Charge transfer with six strictly correlated electrons on 11 sites of a triangular lattice

A finite lattice model has six electrons, at most one per site. Along two unit vectors at 60°, the sites are A (3,0), B (2,1), C (3,1), D (1,2), E (2,2), F (3,2), G (1,3), H (2,3), J (3,3), K (0,4), L (3,4):

    A
   B C
  D E F
   G H J
  K     L

The softened Coulomb pair energy 240/(r + 2) is rounded to w = 80, 64, 60, 52, 48, 44, 43, 40 at squared distances r² = 1, 3, 4, 7, 9, 12, 13, 16. For 0 ≤ x ≤ 0.9 the mean occupations are ρ = A 0.2, B 0.5, C 0.6, D 0.5, E 1 − x, F 0.9, G 0.8, H 1 − x, J 0.4, K 0.1 + x, L x. A plan is a mixture of configurations (lists of occupied sites) with these means, and V(x) is the least mean repulsion of any plan.

The pair energies are
   B  C  D  E  F  G  H  J  K  L
A 80 80 60 64 60 52 52 48 43 40
B    80 80 80 64 64 60 52 52 43
C       64 80 80 60 64 60 48 48
D          80 60 80 64 52 64 44
E             80 80 80 64 60 52
F                64 80 80 52 60
G                   80 60 80 52
H                      80 64 64
J                         52 80
K                            48

Lower bounds. For a potential u on the sites, let c be the least of repulsion minus summed u over the 462 configurations. Averaging over a plan gives V(x) ≥ c + Σ u_i ρ_i(x), a line of slope u_K + u_L − u_E − u_H. Each u below is optimal at the stated x, and a configuration that attains c is in brackets.
1. At x = 0, u = (33, 77, 93, 77, 133, 117, 97, 117, 65, 21, 0) has c = 1036 − 574 = 462 (ADEFGH) and Σuρ = 600.4 − 229x, so V ≥ 1062.4 − 229x.
2. At x = 0.9, u = (0, 44, 49, 53, 85, 73, 77, 77, 57, 21, 5) has c = 907 − 281 = 626 (ADFGJK) and Σuρ = 392.1 − 136x, so V ≥ 1018.1 − 136x.
3. Lines 1 and 2 cross at x ≈ 0.48, where u = (25, 70, 79, 71, 115, 94, 91, 97, 53, 29, 0) has c = 928 − 396 = 532 (ADEFGL) and Σuρ = 516.4 − 183x, so V ≥ 1048.4 − 183x.
4. Lines 1 and 3 cross at x ≈ 0.30, where u = (28, 73, 85, 74, 125, 101, 98, 105, 57, 29, 0) has c = 984 − 483 = 501 (ADEFGJ) and Σuρ = 555.1 − 201x, so V ≥ 1056.1 − 201x.
5. Lines 2 and 3 cross at x ≈ 0.64, where u = (6, 51, 58, 59, 94, 75, 79, 80, 53, 19, 0) has c = 919 − 306 = 613 (ADEFJK) and Σuρ = 418.8 − 155x, so V ≥ 1031.8 − 155x.
6. Lines 1 and 4 cross at x ≈ 0.23, where u = (33, 77, 93, 77, 133, 117, 105, 117, 65, 29, 0) has c = 1036 − 582 = 454 (ADEFGH) and Σuρ = 607.6 − 221x, so V ≥ 1061.6 − 221x.
7. Lines 3 and 4 cross at x ≈ 0.43, where u = (28, 73, 84, 74, 120, 99, 94, 100, 56, 29, 0) has c = 984 − 471 = 513 (ADEFGJ) and Σuρ = 539.1 − 191x, so V ≥ 1052.1 − 191x.
8. Lines 3 and 5 cross at x ≈ 0.59, where u = (25, 70, 77, 71, 113, 92, 91, 97, 53, 29, 0) has c = 928 − 392 = 536 (ADEFGL) and Σuρ = 511.4 − 181x, so V ≥ 1047.4 − 181x.
9. Lines 2 and 5 cross at x ≈ 0.72, where u = (0, 45, 50, 53, 86, 72, 77, 78, 56, 19, 3) has c = 912 − 283 = 629 (ADFGHL) and Σuρ = 393.7 − 142x, so V ≥ 1022.7 − 142x.
10. Lines 4 and 6 cross at x ≈ 0.28, where u = (28, 73, 88, 74, 128, 111, 101, 112, 64, 29, 0) has c = 984 − 506 = 478 (ADEFGJ) and Σuρ = 581.1 − 211x, so V ≥ 1059.1 − 211x.
11. Lines 3 and 7 cross at x ≈ 0.46, where u = (27, 72, 83, 73, 119, 98, 93, 99, 55, 29, 0) has c = 928 − 410 = 518 (ADEFGL) and Σuρ = 533.2 − 189x, so V ≥ 1051.2 − 189x.
12. Lines 2 and 9 cross at x ≈ 0.77, where u = (0, 44, 49, 53, 85, 72, 77, 77, 56, 20, 4) has c = 912 − 283 = 629 (ADFGHL) and Σuρ = 390.7 − 138x, so V ≥ 1019.7 − 138x.

Upper bounds. At both ends, and wherever the highest line changes, a plan attains it:
x = 0: 0.2 BCEFGH + 0.2 BEFGHJ + 0.2 CDEFGH + 0.1 ADEFGH + 0.1 ADEFHJ + 0.1 BCEGHJ + 0.1 CDEFHK costs 0.2·1096 + 0.2·1068 + 0.2·1096 + 0.1·1036 + 0.1·1004 + 0.1·1044 + 0.1·1020 = 1062.4.
Lines 1 and 6, x = 0.8/8 = 0.1: 0.2 BEFGHJ + 0.2 CDEFHK + 0.1 ADEFGH + 0.1 ADEFGJ + 0.1 BCEFGH + 0.1 BCEGHJ + 0.1 BCFGHL + 0.1 CDEFGH costs 0.2·1068 + 0.2·1020 + 0.1·1036 + 0.1·984 + 0.1·1096 + 0.1·1044 + 0.1·963 + 0.1·1096 = 1039.5.
Lines 6 and 10, x = 2.5/10 = 0.25: 0.2 ADEFGJ + 0.2 BEFGHL + 0.2 CDEFHK + 0.15 BCFGHK + 0.1 BCEGHJ + 0.05 BCFGHL + 0.05 CDEFGJ + 0.05 CDFGHJ costs 0.2·984 + 0.2·1003 + 0.2·1020 + 0.15·992 + 0.1·1044 + 0.05·963 + 0.05·1044 + 0.05·1028 = 1006.35.
Lines 10 and 4, x = 3/10 = 0.3: 0.2 ADEFGJ + 0.2 CDEFHK + 0.1 BCEGHJ + 0.1 BCFGHK + 0.1 BCFGHL + 0.1 BEFGHL + 0.1 BEFGJK + 0.1 CDFGHL costs 0.2·984 + 0.2·1020 + 0.1·1044 + 0.1·992 + 0.1·963 + 0.1·1003 + 0.1·984 + 0.1·964 = 995.8.
Lines 4 and 7, x = 4/10 = 0.4: 0.2 BCFGHL + 0.2 BEFGJK + 0.1 ADEFGJ + 0.1 ADEFHK + 0.1 BCFGHK + 0.1 CDEFGL + 0.1 CDEHJK + 0.1 CDFGHL costs 0.2·963 + 0.2·984 + 0.1·984 + 0.1·963 + 0.1·992 + 0.1·984 + 0.1·976 + 0.1·964 = 975.7.
Lines 7 and 11, x = 0.9/2 = 0.45: 0.2 BEFGJK + 0.15 BCFGHL + 0.15 CDFGHL + 0.1 ADEFGL + 0.1 ADEFHK + 0.1 BCFGJK + 0.1 CDEHJK + 0.05 BCFGHK + 0.05 CDEFGL costs 0.2·984 + 0.15·963 + 0.15·964 + 0.1·928 + 0.1·963 + 0.1·948 + 0.1·976 + 0.05·992 + 0.05·984 = 966.15.
Lines 11 and 3, x = 2.8/6 = 7/15: 0.2 BEFGJK + 1/6 CDFGHL + 2/15 ADEFGL + 2/15 BCFGHL + 0.1 BCFGJK + 0.1 CDEHJK + 1/15 ADEFHK + 1/15 BCFGHK + 1/30 CDEFKL costs 0.2·984 + (1/6)·964 + (2/15)·928 + (2/15)·963 + 0.1·948 + 0.1·976 + (1/15)·963 + (1/15)·992 + (1/30)·920 = 963.
Lines 3 and 8, x = 1/2 = 0.5: 0.2 BEFGJK + 0.2 CDFGHL + 0.1 ADEFGL + 0.1 ADEFHK + 0.1 BCFGHL + 0.1 BCFGJK + 0.1 BCFGKL + 0.1 CDEHJK costs 0.2·984 + 0.2·964 + 0.1·928 + 0.1·963 + 0.1·963 + 0.1·948 + 0.1·895 + 0.1·976 = 956.9.
Lines 8 and 5, x = 15.6/26 = 0.6: 0.3 BCFGKL + 0.2 BEFGJK + 0.2 CDFGHL + 0.1 ADEFJK + 0.1 ADFGHL + 0.1 CDEHJK costs 0.3·895 + 0.2·984 + 0.2·964 + 0.1·919 + 0.1·912 + 0.1·976 = 938.8.
Lines 5 and 9, x = 9.1/13 = 0.7: 0.3 BCFGKL + 0.2 ADFGHL + 0.2 BEFGJK + 0.1 CDEJKL + 0.1 CDFGJK + 0.1 CDFHKL costs 0.3·895 + 0.2·912 + 0.2·984 + 0.1·896 + 0.1·956 + 0.1·904 = 923.3.
Lines 9 and 12, x = 3/4 = 0.75: 0.25 BCFGKL + 0.15 CDFGJK + 0.1 ADFGHL + 0.1 AEFGJK + 0.1 BEFGKL + 0.1 CDFHKL + 0.05 BCGJKL + 0.05 BDFGJL + 0.05 BDFHKL + 0.05 CDEJKL costs 0.25·895 + 0.15·956 + 0.1·912 + 0.1·939 + 0.1·931 + 0.1·904 + 0.05·879 + 0.05·935 + 0.05·899 + 0.05·896 = 916.2.
Lines 12 and 2, x = 1.6/2 = 0.8: 0.2 AEFGJK + 0.2 BCFGKL + 0.2 CDFGKL + 0.1 BCGJKL + 0.1 BDFGJL + 0.1 BDFHKL + 0.1 CDFHKL costs 0.2·939 + 0.2·895 + 0.2·904 + 0.1·879 + 0.1·935 + 0.1·899 + 0.1·904 = 909.3.
x = 0.9: 0.3 BCFGKL + 0.2 BFGJKL + 0.2 CDFGKL + 0.1 ADFGJK + 0.1 ADFHKL + 0.1 CDEJKL costs 0.3·895 + 0.2·903 + 0.2·904 + 0.1·907 + 0.1·855 + 0.1·896 = 895.7.
Mixing neighbouring plans attains it in between, so V is exact throughout. Its greatest sag below its end-to-end chord is 12.96, and relative to that the largest gap was 61% with 2 lines, 17% with 3, 11% with 4, 7.7% with 5, 2.1% with 6 to 8, 1.9% with 9 and 0.51% with 10 or 11.

At a kink two potentials are optimal, so their difference stops a combination of counts n from fluctuating:
x | slope | in every optimal plan
0.1 | −229 → −221 | n(GK) = 1
0.25 | −221 → −211 | 5n(KL) + 4n(J) + 2n(D) + n(BG) − n(F) = 6, and also n(JKL) = 1
0.3 | −211 → −201 | 10n(F) + 7n(HJ) + 3n(CEG) = 23, and also n(FHJ) = 2
0.4 | −201 → −191 | 5n(EH) + 4n(G) + 2n(F) + n(CJ) = 12, and also n(EGH) = 2
0.45 | −191 → −189 | n(KL) = 1
7/15 | −189 → −183 | n(KL) − n(CEF) = −1
0.5 | −183 → −181 | n(CEF) = 2
0.6 | −181 → −155 | 19n(JL) + 9n(K) + 7n(DG) + 2n(FH) = 37, and also n(JL) = 1
0.7 | −155 → −142 | 9n(JL) + 6n(K) + 4n(GH) + 3n(F) − 2n(CE) = 20, and also n(FJL) = 2
0.75 | −142 → −138 | n(KL) − n(BCEH) = 0
0.8 | −138 → −136 | n(FJKL) = 3
For any bias b between −181 and −155, V(x) − bx is least at x = 0.6.